Which solvable potential comes closest to the logarithmic potential for charmonium?

In the continuum in three dimensions, H = −0.625∇² + V(r), in GeV and GeV⁻¹, for two quarks of mass 1.6, with V(r) = 0.75 ln r. With n radial nodes, bound the levels (n = 2, ℓ = 1), (n = 0, ℓ = 4), (n = 3, ℓ = 0) and (n = 0, ℓ = 6) by pointwise comparison with solvable potentials. Errors, in brackets, are relative to the kinetic energy.

Bounds are rounded outwards (lower ones down, upper ones up). Errors and the gap come from the printed numbers.

Let U be V plus the centrifugal term. If U − W ≥ c everywhere, min–max puts each level above c plus W's level, and U − W ≤ c puts it below. Each c is proved in interval arithmetic, for rounded parameters. Only some of the forms tried are listed. On each side the last is the best, leaving aside any that barely improves on a simpler one. Errors are measured from the middle of the node count's interval.

For n = 2, ℓ = 1, U = 0.75 ln r + 1.25/r², and a validated node count gives 1.7998 < E < 1.7999, with a kinetic energy near 0.375.
- The Coulomb form, W = 0.625[s(s − 1)/r² − b/r], has the level 0.625[−b²/(2n + 2s)²]. With s = 2 and b = 6.17: W = 1.25/r² − 3.85625/r and U − W ≥ 1.978, tightest at r ≈ 5.1. Adding 0.625[−(6.17/8)²] ≈ −0.3718 gives E ≥ 1.606 (52%).
- The Pöschl–Teller form, W = 0.625[α²s(s − 1)/sinh²(αr) − α²b(b + 1) sech²(αr)], has the level 0.625[−α²(b − s − 2n)²] if b > s + 2n. With α = 0.16, s = 1.53 and b = 8.79: W = 0.0129744/sinh²(0.16r) − 1.3768656 sech²(0.16r) and U − W ≥ 1.9371, tightest at r ≈ 1.6 and 8.8. Adding 0.625[−(0.16·3.26)²] ≈ −0.1700 gives E ≥ 1.767 (8.8%).
- From below, the search found no gain from moving s away from 2 in the Coulomb form.
- The oscillator form, W = 0.625[s(s − 1)/r² + b²r²], has the level 0.625[b(4n + 2s + 1)]. With s = 2 and b = 0.0932: W = 1.25/r² + 0.0054289r² and U − W ≤ 1.2132, tightest at r ≈ 8.3. Adding 0.625[0.0932·13] ≈ 0.7573 gives E ≤ 1.971 (46%).
- The trigonometric Rosen–Morse form, W = 0.625[s(s − 1)α²/sin²(αr) − bα cot(αr)], has the level 0.625[−b²/(2n + 2s)² + α²(n + s)²] inside a wall at π/α. With α = 0.15, s = 2.84 and b = 5.64: W = 0.073485/sin²(0.15r) − 0.52875 cot(0.15r) and U − W ≤ 1.7051, tightest at r ≈ 1.8 and 9.3. Adding 0.625[0.726² − (5.64/9.68)²] ≈ 0.1173 gives E ≤ 1.823 (6.2%).
- From above, the search found no gain from moving s away from 2 in the oscillator form.
The gap is 15%. This is how far the two best curves lie from U:
r | 1.2 | 4 | 8.4 | 10 | 13
probability inside r | 2% | 15% | 49% | 79% | 99%
Pöschl–Teller, below | 0.0474 | 0.0906 | 0.0011 | 0.0073 | 0.0765
trigonometric Rosen–Morse, above | 0.0873 | 0.0449 | 0.0024 | 0.0020 | 0.0698

For n = 0, ℓ = 4, U = 0.75 ln r + 12.5/r², and a validated node count gives 1.80446 < E < 1.80447, with a kinetic energy near 0.375.
- Coulomb, with s = 5 and b = 7.73: W = 12.5/r² − 4.83125/r and U − W ≥ 2.147, tightest at r ≈ 6.4. Adding 0.625[−(7.73/10)²] ≈ −0.3735 gives E ≥ 1.773 (8.4%).
- Pöschl–Teller, with α = 0.12, s = 4.31 and b = 9.97: W = 0.1283949/sinh²(0.12r) − 0.9843381 sech²(0.12r) and U − W ≥ 2.09047, tightest at r ≈ 4.6 and 8.1. Adding 0.625[−(0.12·5.66)²] ≈ −0.28832 gives E ≥ 1.8021 (0.63%).
- Oscillator, with s = 5 and b = 0.109: W = 12.5/r² + 0.007425625r² and U − W ≤ 1.0958, tightest at r ≈ 7.1. Adding 0.625[0.109·11] ≈ 0.7494 gives E ≤ 1.846 (11%).
- Trigonometric Rosen–Morse, with α = 0.11, s = 5.99 and b = 8.94: W = 0.22604388125/sin²(0.11r) − 0.614625 cot(0.11r) and U − W ≤ 1.88253, tightest at r ≈ 8.3. Adding 0.625[0.6589² − (8.94/11.98)²] ≈ −0.07671 gives E ≤ 1.8059 (0.38%).

For n = 3, ℓ = 0, U = 0.75 ln r, and a validated node count gives 1.8784 < E < 1.8785, with a kinetic energy near 0.375.
- Pöschl–Teller, with α = 0.19, s = 0.73 and b = 8.83: W = −0.00444706875/sinh²(0.19r) − 1.95840018125 sech²(0.19r) and U − W ≥ 1.8886, tightest at r ≈ 0.59 and 9.1. Adding 0.625[−(0.19·2.1)²] ≈ −0.0995 gives E ≥ 1.789 (24%).
- Oscillator, with s = 1 and b = 0.0802: W = 0.004020025r² and U − W ≤ 1.3259, tightest at r ≈ 9.6. Adding 0.625[0.0802·15] ≈ 0.7519 gives E ≤ 2.078 (53%).
- Trigonometric Rosen–Morse, with α = 0.15, s = 2.06 and b = 4.95: W = 0.030706875/sin²(0.15r) − 0.4640625 cot(0.15r) and U − W ≤ 1.7311, tightest at r ≈ 1.2 and 11. Adding 0.625[0.759² − (4.95/10.12)²] ≈ 0.2105 gives E ≤ 1.942 (17%).

For n = 0, ℓ = 6, U = 0.75 ln r + 26.25/r², and a validated node count gives 2.048062 < E < 2.048063, with a kinetic energy near 0.375.
- Coulomb, with s = 7 and b = 10.8: W = 26.25/r² − 6.75/r and U − W ≥ 2.3979, tightest at r ≈ 9.0. Adding 0.625[−(10.8/14)²] ≈ −0.37194 gives E ≥ 2.025 (6.2%).
- Pöschl–Teller, with α = 0.083, s = 5.96 and b = 14.5: W = 0.127281164/sinh²(0.083r) − 0.96768921875 sech²(0.083r) and U − W ≥ 2.36039, tightest at r ≈ 7.0. Adding 0.625[−(0.083·8.54)²] ≈ −0.31402 gives E ≥ 2.0463 (0.47%).
- Oscillator, with s = 7 and b = 0.0791: W = 26.25/r² + 0.00391050625r² and U − W ≤ 1.3363, tightest at r ≈ 9.8. Adding 0.625[0.0791·15] ≈ 0.7416 gives E ≤ 2.078 (8.0%).
- Trigonometric Rosen–Morse, with α = 0.077, s = 8.44 and b = 12.9: W = 0.232689534/sin²(0.077r) − 0.6208125 cot(0.077r) and U − W ≤ 2.149948, tightest at r ≈ 7.0. Adding 0.625[0.64988² − (12.9/16.88)²] ≈ −0.101053 gives E ≤ 2.04890 (0.22%).

By these comparisons, the step from (n = 2, ℓ = 1) up to (n = 0, ℓ = 4) is between −0.021 and 0.039, which leaves their order open.